Two-dimensional CO¹³⁺ at a bond length of 0.3: a moment bootstrap for the energy, and which identities to add

An electron moves in the xz plane around two fixed nuclei on the z axis: A, of charge 8, at z = −0.15, and B, of charge 6, at z = 0.15. Its distances are a from A and b from B. E is the ground-state energy. In atomic units, without the constant Coulomb energy between A and B,
  H = −∇²/2 + V, with V = −8/a − 6/b.
A large variational calculation gives E ≈ −148.679 (computed), and the continuum starts at 0. The task is to prove a lower bound without a basis set.

Use the elliptic coordinates λ = 10(a + b)/3 and μ = 10(a − b)/3, and let p = λ² − μ², so that λ ≥ 1, −1 ≤ μ ≤ 1 and V = 40μ/(3p) − 280λ/(3p). The lowest state is unique and has no nodes, so it is a function of λ and μ. With Δ = ∇²,
  |∇λ|² = 400(λ² − 1)/(9p), |∇μ|² = 400(1 − μ²)/(9p), ∇λ·∇μ = 0, Δλ = 400λ/(9p), Δμ = −400μ/(9p).

Let ψ be the lowest state, ⟨X⟩ the mean of X with weight |ψ|², and g = ∇ ln ψ. For any function f, ⟨f(H − E)⟩ = 0, which after integrating by parts reads
  ⟨f|g|²/2 + f(V − E) − Δf/4⟩ = 0.
For any vector field Y, integrating by parts gives
  ⟨Y·g + div Y/2⟩ = 0,
where div(h∇v) = ∇h·∇v + hΔv. Here Y and ∇f must stay bounded near the charges, have no jumps, and grow at most like a power, so that no boundary term is left. The bootstrap keeps a few of these identities, forgets that they come from a wave function, and allows any probability distribution of the configuration and of g that satisfies them. The bound is the lowest energy of any allowed distribution. An identity that this distribution already satisfies can't improve it alone. One that it violates may not either, if other distributions tie with it. To prove a bound, add the identities with multipliers, so that f and Y become sums. Completing the square in g gives
  ⟨f(V − E) − Δf/4 + div Y/2 − |Y|²/(2f)⟩ ≤ 0, provided that f ≥ 0.
So if the function in these brackets is nowhere negative with E₀ in place of E, then (E − E₀)⟨f⟩ ≥ 0, and E ≥ E₀. “Proved” means that this was verified rigorously for all configurations by Bernstein subdivision. Proved bounds are rounded down, and the gaps and their percentages come from the bounds and E as printed. Limits are for ε → 0⁺, and a vanishing probability can still add to a mean that is large there. The distributions are rounded, so they meet even the kept identities only to within about 3% of their terms.

Each round scans a list of 28 simple identities for single additions, taking each f with its matching Y. It also looks for groups, by adding all the identities up to some degree and, if they gain, dropping the least useful in turn. It sets aside additions that gain too little, are numerically doubtful, or would bring more than 6 new identities or 17 in all. Of the rest it keeps the one with the largest estimate of ln(old gap/new gap)/(n + 1), even if another has a better bound. Here n is the number of identities added, and the gap is to the computed E. Any other additions shown are picked afterwards, and only if their bounds are worse and don't nearly tie. The tests on the distributions also come afterwards, and play no part in the choice.

Start with (1) and (2):
  (1) f = 1: ⟨|g|²⟩/2 + 40⟨μ/p⟩/3 − 280⟨λ/p⟩/3 − E = 0.
  (2) Y = ∇λ: ⟨∇λ·g⟩ + 200⟨λ/p⟩/9 = 0.
With f = 1 and Y = 4.8∇λ, E ≥ −520 is proved, which leaves a gap of 370 to the computed E.
The allowed distribution with the lowest energy is about this one (computed), which no wave function has:
  probability 1 at λ = 1/ε + 1, μ = 0 (far away, in the midplane), with g = −4.8∇λ
  probability 19ε at λ = 1, μ = ε − 1 (at A), with g = −4.8∇λ

Round 1. Some of the candidate identities, tested on this distribution with E = −520:
  (3) Y = ∇μ: ⟨∇μ·g⟩ − 200⟨μ/p⟩/9 = 0.
    Here the left side is 0 + 211 ≈ 211.
  (4) Y = μ∇μ: ⟨μ∇μ·g⟩ + 200⟨1/p⟩/9 − 400⟨μ²/p⟩/9 = 0.
    Here the left side is 0 + 211 − 422 ≈ −211.
  (5) f = μ: ⟨μ|g|²⟩/2 + 100⟨μ/p⟩/9 − 280⟨λμ/p⟩/3 + 40⟨μ²/p⟩/3 − E⟨μ⟩ = 0.
    Here the left side is 0 − 106 + 887 + 127 + 0 ≈ 908.
  (6) Y = μ∇λ: ⟨μ∇λ·g⟩ + 200⟨λμ/p⟩/9 = 0.
    Here the left side is 0 − 211 ≈ −211.
Adding identities to those kept so far would give (computed):
  (3): E ≥ −390
  (4): E ≥ −170
  (5) and (6): E ≥ −470
Keep (4). With f = 1 and Y = 2.66∇λ − 2.3μ∇μ, E ≥ −173 is proved, which leaves a gap of 24.
The allowed distribution with the lowest energy is about this one (computed), which no wave function has:
  probability 1 at λ = 1.098, μ = −0.91 (0.028 from A), with g = −2.66∇λ − 2.09∇μ

Round 2. Some of the candidate identities, tested on this distribution with E = −173:
  (7) f = μ²: ⟨μ²|g|²⟩/2 − 200⟨1/p⟩/9 + 400⟨μ²/p⟩/9 − 280⟨λμ²/p⟩/3 + 40⟨μ³/p⟩/3 − E⟨μ²⟩ = 0.
    Here the left side is 108 − 59 + 97 − 225 − 27 + 143 ≈ 37.
  (8) Y = μ²∇λ: ⟨μ²∇λ·g⟩ + 200⟨λμ²/p⟩/9 = 0.
    Here the left side is −53.3 + 53.5 ≈ 0.2.
  (5) as above.
    Here the left side is −118 − 27 + 247 + 29 − 157 ≈ −26.
  (6) as above.
    Here the left side is 58.6 − 58.8 ≈ −0.2.
  (9) Y = λ∇μ: ⟨λ∇μ·g⟩ − 200⟨λμ/p⟩/9 = 0.
    Here the left side is −46.4 + 58.8 ≈ 12.4.
Adding identities to those kept so far would give (computed):
  (7) and (8): E ≥ −157.2
  (5) and (6): E ≥ −168.2
  (9): E ≥ −166.2
Keep (7) and (8). Leaving one of them out would give, for example (computed):
  (8) alone: no gain (meaning under about 1% of what is left to gain)
  (7) alone: E ≥ −170.9
With f = 1 + 0.8μ² and Y = (2.52 + 2μ²)∇λ − 3.333μ∇μ, E ≥ −157.3 is proved, which leaves a gap of 8.6.
The allowed distribution with the lowest energy is about this one (computed), which no wave function has:
  probability 0.74 at λ = 1.104, μ = −0.73 (0.056 from A), with g = −2.51∇λ − 1.71∇μ
  probability 0.26 at λ = 1.104, μ = −1 (on the axis, 0.016 from A), with g = −2.51∇λ − 1.85∇μ

Round 3. Some of the candidate identities, tested on this distribution with E = −157.3:
  (3) as above.
    Here the left side is −38.3 + 43.9 ≈ 5.6.
  (6) as above.
    Here the left side is 48.2 − 48.5 ≈ −0.3.
  (5) as above.
    Here the left side is −84 − 22 + 204 + 24 − 126 ≈ −4.
  (9) as above.
    Here the left side is −42.3 + 48.5 ≈ 6.2.
Adding identities to those kept so far would give (computed):
  (3): E ≥ −153.8
  (3), (5) and (6): E ≥ −151.3
  (9): E ≥ −154.5
Keep (3), (5) and (6). Leaving one of them out would give, for example (computed):
  (3) and (6) alone: E ≥ −153.8
  (5) and (6) alone: E ≥ −156.6
  (3) and (5) alone: E ≥ −153.8
With f = 1 − 0.53μ + 0.21μ² and Y = (2.47 − 1.3μ + 0.5μ²)∇λ + (1.35 − 2.273μ)∇μ, E ≥ −151.4 is proved, which leaves a gap of 2.7.
The allowed distribution with the lowest energy is about this one (computed), which no wave function has:
  probability 0.659 at λ = 1.107, μ = −0.72 (0.058 from A), with g = −2.46∇λ − 2∇μ
  probability 0.27 at λ = 1.107, μ = −1 (on the axis, 0.016 from A), with g = −2.45∇λ − 2.08∇μ
  probability 0.071 at λ = 1.107, μ = 0.9 (0.031 from B), with g = −2.46∇λ + ∇μ

Round 4. Some of the candidate identities, tested on this distribution with E = −151.4:
  (10) f = μ³: ⟨μ³|g|²⟩/2 − 200⟨μ/p⟩/3 + 100⟨μ³/p⟩ − 280⟨λμ³/p⟩/3 + 40⟨μ⁴/p⟩/3 − E⟨μ³⟩ = 0.
    Here the left side is −57 + 114 − 142 + 147 + 21 − 70 ≈ 13.
  (11) Y = μ³∇λ: ⟨μ³∇λ·g⟩ + 200⟨λμ³/p⟩/9 = 0.
    Here the left side is 34.9 − 35.0 ≈ −0.1.
  (12) f = λ: ⟨λ|g|²⟩/2 − 100⟨λ/p⟩/9 − 280⟨λ²/p⟩/3 + 40⟨λμ/p⟩/3 − E⟨λ⟩ = 0.
    Here the left side is 122 − 28 − 263 − 25 + 168 ≈ −26.
  (13) Y = λ∇λ: ⟨λ∇λ·g⟩ + 400⟨λ²/p⟩/9 − 200⟨1/p⟩/9 = 0.
    Here the left side is −63 + 125 − 51 ≈ 11.
  (9) as above.
    Here the left side is −42.6 + 42.2 ≈ −0.4.
  (14) f = λμ: ⟨λμ|g|²⟩/2 + 40⟨λμ²/p⟩/3 − 280⟨λ²μ/p⟩/3 − E⟨λμ⟩ = 0.
    Here the left side is −88 + 27 + 196 − 114 ≈ 21.
  (15) Y = λμ∇λ: ⟨λμ∇λ·g⟩ + 400⟨λ²μ/p⟩/9 − 200⟨μ/p⟩/9 = 0.
    Here the left side is 46.7 − 93.4 + 38.1 ≈ −8.6.
Adding identities to those kept so far would give (computed):
  (10) and (11): E ≥ −150.43
  (12) and (13): E ≥ −151.20
  (9): no gain
  (14) and (15): no gain
Keep (10) and (11). Leaving one of them out would give, for example (computed):
  (10) alone: E ≥ −150.92
  (11) alone: no gain
With f = 1 − 0.614μ + 0.279μ² + 0.13μ³ and Y = (2.4885 − 1.4μ + 0.63μ² + 0.2μ³)∇λ + (1.5 − 2.281μ)∇μ, E ≥ −150.49 is proved, which leaves a gap of 1.8.
The allowed distribution with the lowest energy is about this one (computed), which no wave function has:
  probability 0.668 at λ = 1.107, μ = −0.94 (0.025 from A), with g = −2.45∇λ − 2.12∇μ
  probability 0.31 at λ = 1.107, μ = −0.44 (0.10 from A), with g = −2.44∇λ − 1.91∇μ
  probability 0.022 at λ = 1.107, μ = 0.93 (0.027 from B), with g = −2.44∇λ + 0.802∇μ

Round 5. Some of the candidate identities, tested on this distribution with E = −150.49:
  (9) as above.
    Here the left side is −46.2 + 47.0 ≈ 0.8.
  (16) Y = μ²∇μ: ⟨μ²∇μ·g⟩ + 400⟨μ/p⟩/9 − 200⟨μ³/p⟩/3 = 0.
    Here the left side is −23 − 85 + 107 ≈ −1.
  (12) as above.
    Here the left side is 124 − 28 − 265 − 28 + 167 ≈ −30.
  (13) as above.
    Here the left side is −63 + 126 − 51 ≈ 12.
  (17) Y = λμ∇μ: ⟨λμ∇μ·g⟩ + 200⟨λ/p⟩/9 − 400⟨λμ²/p⟩/9 = 0.
    Here the left side is 32.6 + 57.0 − 90.4 ≈ −0.8.
Adding identities to those kept so far would give (computed):
  (9): no gain
  (16): E ≥ −149.89
  (12) and (13): E ≥ −150.28
  (17): no gain
Keep (16). With f = 1 − 0.25μ + 0.066μ² + 0.17μ³ and Y = (2.45 − 0.6μ + 0.15μ² + 0.4μ³)∇λ + (1.63 − 1.952μ − 0.8μ²)∇μ, E ≥ −149.94 is proved, which leaves a gap of 1.3.
The allowed distribution with the lowest energy is about this one (computed), which no wave function has:
  probability 0.642 at λ = 1.108, μ = −0.95 (0.024 from A), with g = −2.44∇λ − 2.4∇μ
  probability 0.34 at λ = 1.108, μ = −0.51 (0.090 from A), with g = −2.44∇λ − 2.15∇μ
  probability 0.018 at λ = 1.108, μ = 0.89 (0.033 from B), with g = −2.44∇λ + 0.78∇μ

Round 6. Some of the candidate identities, tested on this distribution with E = −149.94:
  (18) f = λ²: ⟨λ²|g|²⟩/2 + 200⟨1/p⟩/9 − 400⟨λ²/p⟩/9 − 280⟨λ³/p⟩/3 + 40⟨λ²μ/p⟩/3 − E⟨λ²⟩ = 0.
    Here the left side is 151 + 53 − 129 − 301 − 33 + 184 ≈ −75.
  (14) as above.
    Here the left side is −108 + 28 + 231 − 127 ≈ 24.
  (15) as above.
    Here the left side is 55 − 110 + 45 ≈ −10.
  (13) as above.
    Here the left side is −65 + 129 − 53 ≈ 11.
  (9) as above.
    Here the left side is −49.9 + 49.7 ≈ −0.2.
  (12) as above.
    Here the left side is 136 − 29 − 271 − 30 + 166 ≈ −28.
  (17) as above.
    Here the left side is 35.9 + 58.3 − 93.9 ≈ 0.3.
Adding identities to those kept so far would give (computed):
  (14) and (15): no gain
  (13) and (18): E ≥ −149.11
  (9): no gain
  (12) and (13): E ≥ −149.71
  (17): no gain
Keep (13) and (18). Leaving one of them out would give, for example (computed):
  (18) alone: no gain
With f = 1 − 0.244μ + 0.013λ² + 0.0673μ² + 0.18μ³ and Y = (2.3456 + 0.16λ − 0.6μ + 0.13μ² + 0.44μ³)∇λ + (1.66 − 1.9634μ − 0.83μ²)∇μ, E ≥ −149.13 is proved, which leaves a gap of 0.45.
One more round was tried, but did not end in a better proved bound.

With 13 identities, the gap is 0.12% of the first one, and 0.30% of the binding energy.